Ground state of 9 particles with the Coulomb repulsion 1/r on a spherical cap

9 identical classical particles lie on the part z ≥ −1/2 of the sphere ρ² + z² = 1 (ρ is the distance from the z axis). Each of the 36 pairs adds v = 1/r, with r the straight-line distance. Enclose the lowest energy E₀ over all configurations.

Bounds are rounded outwards (lower ones down, upper ones up). Gaps come from the printed bounds.

The tangent in r² at r = 1.5 gives v ≥ 1 − 0.14815r² (rounded outwards). All points lie in a ball of squared radius 1, so Σ_pairs r² ≤ 81, and E₀ ≥ 23.99. A regular 9-gon at ρ = 1 has the distances 0.684, 1.286, 1.732, 1.97. Unrounded, they give v = 1.462, 0.7779, 0.5774, 0.5077, so E₀ ≤ 29.93.

The best of 600 numerical descents (point group C4v), with its particles grouped by place on the meridian, and with distances and energies from the unrounded positions:
particles | ρ | z | azimuths φ (°) | nearest r | Σv within
1 | 0 | 1 | – | 1.119 | 0
4 | 0.928 | 0.374 | 0 90 180 270 | 1.113 | 4.12751
4 | 0.866 | −0.5 | 45 135 225 315 | 1.113 | 4.42069
Pairs between rows add 3.57407 (1 with 2), 2.30940 (1 with 3), 11.46105 (2 with 3). The total, verified and rounded up, gives E₀ ≤ 25.8928.

Let K(x, x′) = Σ_m K_m(s, s′) cos m(φ − φ′), s being the place on the meridian. If each K_m is a positive semidefinite form in a few functions of s, then Σ_ij K, with i = j included, is a sum of squares. Subtracting it and sharing the one-body terms among the pairs gives E₀ ≥ 36 min [v − 2K(x, x′) + W(x) + W(x′)] with W = −K(x, x)/8. With functions adapted to the trial configuration above, a semidefinite program picks K at sampled positions, and the minimum is then bounded rigorously on small cells that cover all positions. Its dual, the relaxed optimum, is a pair distribution that no configuration need have. The table gives its (uncertified) particle count and mean z in zones cut midway between the rows above. Gaps are relative to 9a|v′(a)| = 8.11, with a = 1.11 the median nearest distance.
functions for m = 0, 1, … | relaxed optimum | lower bound | gap | seconds
3 1 1 | 1.16 at 0.89, 1.97 at 0.7, 5.87 at −0.47 | 24.00 | 23% | 6.6
4 2 1 1 | 0.02 at 0.95, 3.83 at 0.64, 5.15 at −0.5 | 25.268 | 7.7% | 6.3
5 4 3 2 1 | 0.38 at 0.99, 4.1 at 0.52, 4.52 at −0.5 | 25.8538 | 0.48% | 7.3
7 5 5 4 3 2 2 | 0.36 at 0.99, 4.12 at 0.52, 4.52 at −0.5 | 25.8797 | 0.16% | 7.2
9 8 7 6 5 5 4 3 2 2 1 | 0.35 at 1, 4.14 at 0.52, 4.51 at −0.5 | 25.8863 | 0.080% | 9.7

A harmonic costs nothing on a thin ring where its own sum vanishes. On the trial's first row of 4, the unrounded angles give Σ_ij cos m(φ − φ′) = 0, 0, 0, 16, 0, 0, 0, 16, 0, 0 for m = 1 to 10. Of the best kernel's gap of 0.0065 (with shares from unrounded values), 26% is the trial's Σ_ij K, led by m = 8 (20%) and m = 0 (4%). Passing from sampled positions to whole cells loses 10%, and the rest is pairs above the minimum.

The number n of particles with z > cos(3π/16) ≈ 0.831 is 1 in the trial and 0.35 in the best kernel's relaxed optimum. Once n is fixed, pairs with two, one or no particles there can have separate minima. For n = 1 a new kernel gives 8 × 0.7224904 + 28 × 0.7182718 ≥ 25.8915. One more kernel is made for n = 0 and one for n = 2 to 9 together (29 s in all), and each n takes the best bound from any kernel, the earlier ones included:
n | E, at least
0 | 25.8894
1 | 25.8915
2 | 25.9603
3 | 26.0568
4 to 9 | 26.1387
Bounds above 25.8928 rule out all but n = 0 and 1 for a ground state. In all, 25.8894 ≤ E₀ ≤ 25.8928, a gap of 0.042% against the tangent's 23%.